Delsarte–Yudin and Cohn–Woo three-point bounds for 41 particles on the sphere S⁸ with the long-range repulsion −√r

N = 41 classical particles lie on the unit sphere in ℝ⁹, and r is the chord between two. The energy E sums −√r over all 820 pairs, and E₀ is its minimum.

Bounds are rounded outwards (lower ones down, upper ones up). The percentages that pairs and triples leave or close come from the printed bounds.

With t = x·y = 1 − r²/2, a pair has f(t) = −(2 − 2t)^(1/4). The zonal polynomials of S⁸ are P₁ = t, P₂ = (9t² − 1)/8, P₃ = (11t³ − 3t)/8, P₄ = (143t⁴ − 66t² + 3)/80, … By the addition theorem, each structure factor S_k = 1 + (2/41) Σ_pairs P_k(t) is a sum of squares. For h = Σ c_k P_k,
E = 840.5 c₀ − 20.5 h(1) + Σ_pairs (f − h) + 20.5 Σ_(k≥1) c_k S_k,
so E₀ ≥ 840.5 c₀ − 20.5 h(1) if h ≤ f and c₁, c₂, … ≥ 0.

Where should h touch f? The uniform moments are ⟨t^j⟩ = 0, 1/9, 0, 1/33, … If S₁ to S_m vanished, a particle's 40 partners would have Σ t^j = 41⟨t^j⟩ − 1 = −1, 32/9, −1, 8/33, … up to j = m. Rule m, the Gauss or Radau quadrature for these sums, puts w partners at each root t of a polynomial. As f's derivatives are nonnegative, its Hermite interpolant there is an h ≤ f. Each has c_k ≥ 0, and proves E₀ ≥ 20.5 Σ w f. The last column is the rule's own 1 + Σ w P_(m+1)(t), which no real configuration can make negative. All entries are calculated from the unrounded t and w.
m | polynomial | t (w) | f(t) | lower bound | S_(m+1)
1 | 40t + 1 | −1/40 (40) | −1.197 | −981.19 | −4.0
2 | (t + 1)(351t − 23) | −1 (3.4), 0.066 (36.6) | −1.414, −1.169 | −975.84 | −3.3
3 | 279t² + 72t − 23 | −0.444 (13.39), 0.186 (26.61) | −1.304, −1.130 | −974.0592 | 0.55
At m = 4 the rule needs w = −0.90 at t = −1. Rule 3 has S₅ = 1.9, S₆ = 1.2, S₇ = 0.49, S₈ = 0.95, S₉ = 1.2, and nothing negative up to k = 16, so by duality those degrees add nothing.

For an explicit h of degree 3, round the nodes to −0.4, −0.4, 0.2, 0.2 (doubled where h is tangent). Calculated unrounded and shown to 7 decimals, f's divided differences are
order 0: −1.2935687, −1.2935687, −1.1246827, −1.1246827
order 1: 0.2309944, 0.2814768, 0.3514633
order 2: 0.0841373, 0.1166442
order 3: 0.0541782
h = −1.2935687 + 0.2309944(t + 0.4) + 0.0841373(t + 0.4)² + 0.0541782(t + 0.4)²(t − 0.2)
= −1.1894427 + 0.2983043t + 0.1166442t² + 0.0541782t³
= −1.1764822 + 0.3130801 P₁ + 0.1036838 P₂ + 0.0394023 P₃.
Here f − h = (t + 0.4)²(t − 0.2)² f⁽⁴⁾(ξ)/24 ≥ 0, h(1) = −0.720316 and E₀ ≥ −974.067.

Could real particles follow rule 3? Call its shells A, B. The polynomials ℓ_a = Σ ℓ_ak P_k that are 1 on shell a and 0 on the others are 0.295 − 1.5884 P₁, 0.705 + 1.5884 P₁. Sums of their products would be uniform averages, so a pair in shell c, at t, would carry 41 Σ ℓ_ak ℓ_bk P_k(t)/n_k − ℓ_a(1)δ_bc − ℓ_b(1)δ_ac triangles with the other sides a and b, where n_k = 1, 9 counts harmonics. The table uses the unrounded t and ℓ.
ab on c | Gram determinant | count
AA on A | 0.234 | 1.055
AB on A | 0.645 | 11.335
BB on A | 0.703 | 15.274
AA on B | 0.645 | 5.704
AB on B | 0.703 | 7.686
BB on B | 0.909 | 17.924
The counts aren't all integers. About one particle, each of its B partners would see others at azimuthal cosines −0.495 (×7.686), 0.157 (×17.924), so (from the unrounded values) their structure factors on S⁷ would start 0, 0, 0.19, 0.91, 1.8, 0.98.

For three distinct particles x, y, z let u = x·y, v = x·z, p = y·z − uv and q = (1 − u²)(1 − v²). The zonal polynomials of the azimuths about x become Q₀ = 1, Q₁ = p, Q₂ = (8p² − q)/7, Q₃ = (10p³ − 3pq)/7, Q₄ = (40p⁴ − 20p²q + q²)/21, Q₅ = (56p⁵ − 40p³q + 5pq²)/21, … Averaged over triples, M_k[i, j] = 39⟨u^i v^j Q_k⟩ + ⟨u^(i+j) (1 − u²)^k⟩ is positive semidefinite, by the same addition theorem, and the Gram determinant requires q ≥ p². A semidefinite program adds this up to total degree D, and interval arithmetic verifies its bound.
D | moments | nearest shells t (w) with w > 0.06, uncertified | lower bound | seconds
6 | 22 | −0.44 (13.4), 0.19 (26.6) | no gain | 0.1
8 | 40 | −0.44 (13.4), 0.19 (26.6) | no gain | 0.4
10 | 66 | −0.44 (13.4), 0.19 (26.6) | no gain | 0.7
12 | 101 | −0.44 (13.4), 0.19 (26.6) | no gain | 1.6

The best of 1000 numerical descents has, numerically, 24 kinds of site, with t from −0.622 to 0.326. Its verified energy gives −974.0592 ≤ E₀ ≤ −973.9672. Random positions average −963.48, so the correlation energy (the amount that the upper bound saves) is 10.49. Pairs alone leave 0.88% of the correlation energy. Triples close 0% of that at D = 6, 0% at D = 8, 0% at D = 10 and 0% at D = 12, leaving 0.88%.